The mixture A₂₀B in a three-dimensional trap, with Gaussian forces

20 bosons A of mass 2 and one particle B of mass 1 move in ℝ³, each with p²/2m + ½mx² (ħ = ω = 1). A pair at distance r has V = −0.4 exp(−r²/4) for AA and V = −0.2 exp(−r²/4) for AB. E is the ground-state energy.

Bounds, including those on the pairs' levels, are rounded outwards (lower ones down, upper ones up). The gap and percentages come from the printed numbers.

The total mass is 40 + 1 = 41. Post's identity makes H − 3/2 a sum of pair terms ½wp² + ½kr² + V, with k = mm′/41 and w = (m + m′)²/(41mm′). Bazley's projection certifies their levels.
pair | number | k | w | √(wk) | first order | level ≥
AA | 190 | 4/41 | 4/41 | 0.09756 | 0.1463 − 0.2862 | −0.1592
AB | 20 | 2/41 | 9/82 | 0.07317 | 0.1098 − 0.1240 | −0.0245
So E ≥ 1.5 − 190 × 0.1592 − 20 × 0.0245 = −29.2380.

The internal kinetic energy of A₂₀ can be reshared, since any normalized mix of pᵢ − P/N, pⱼ − P′/N′ and two species' relative momentum is conjugate to r, with P and P′ their total momenta. A share s from N bosons of total mass M gives like pairs w = 4s/M, and n unlike pairs √w = Σ√(s(N − 1)²/Mn) + √((M + M′)²/41MM′n). A gives 0.978 (was 40/41) to AA and 0.022 (was 1/41) to AB (0.21 s to optimize).
pair | w, rounded down | √(wk) | first order | level ≥
AA | 0.978 × 1/10 ≥ 0.097800 | 0.09768 | 0.1465 − 0.2861 | −0.1589
AB | [√(0.022 × 361/800) + √(41/800)]² ≥ 0.10628 | 0.07200 | 0.1080 − 0.1249 | −0.0270
Now E ≥ 1.5 − 190 × 0.1589 − 20 × 0.0270 = −29.2310.

From above take exp(−½Σar²), with a = 0.15 for AA and 0.072 for AB. A pair has ⟨r²⟩ = (3/2)R and ⟨exp(−r²/4)⟩ = (1 + R/4)^(−3/2), where R is its resistance in a network of conductances a. Modes within A have stiffness 20 × 0.15 + 1 × 0.072 = 3.072. Energies are rounded up.
pair | R | (3/4)a(1/m + 1/m′) | (3/4)kR | ⟨V⟩ | all such pairs
AA | 2/3.072 ≈ 0.651042 | 0.112500 | 0.047638 | −0.319024 | −30.188340
AB | (19/20)/3.072 + 1/1.440 ≈ 1.00369 | 0.081000 | 0.036721 | −0.142950 | −0.504580
With the centre of mass, E ≤ −29.1929.

So −29.2310 ≤ E ≤ −29.1929. The gap 0.0381 is 0.060% of the trial state's Σ|⟨V⟩| = 63.5, and resharing closed 16% of Post's. Gaussians of the unrounded widths overshoot the reshared levels by totals of 0.0341 for AA and 0.0038 for AB, leaving 0.0002 for the trial state's extra kinetic energy and rounding. Without the trap this state has internal energy −40.478 or less, so some of the atoms bind by themselves.

Changing only AB gives:
V for AB | A's share to AB | Post | reshared | upper
0.2 exp(−r²/4) | 0.003 | −24.368 | −24.161 | −24.086
−0.1 exp(−r²/4) | 0.016 | −27.850 | −27.824 | −27.788
−0.4 exp(−r²/4) | 0.035 | −32.198 | −32.166 | −32.127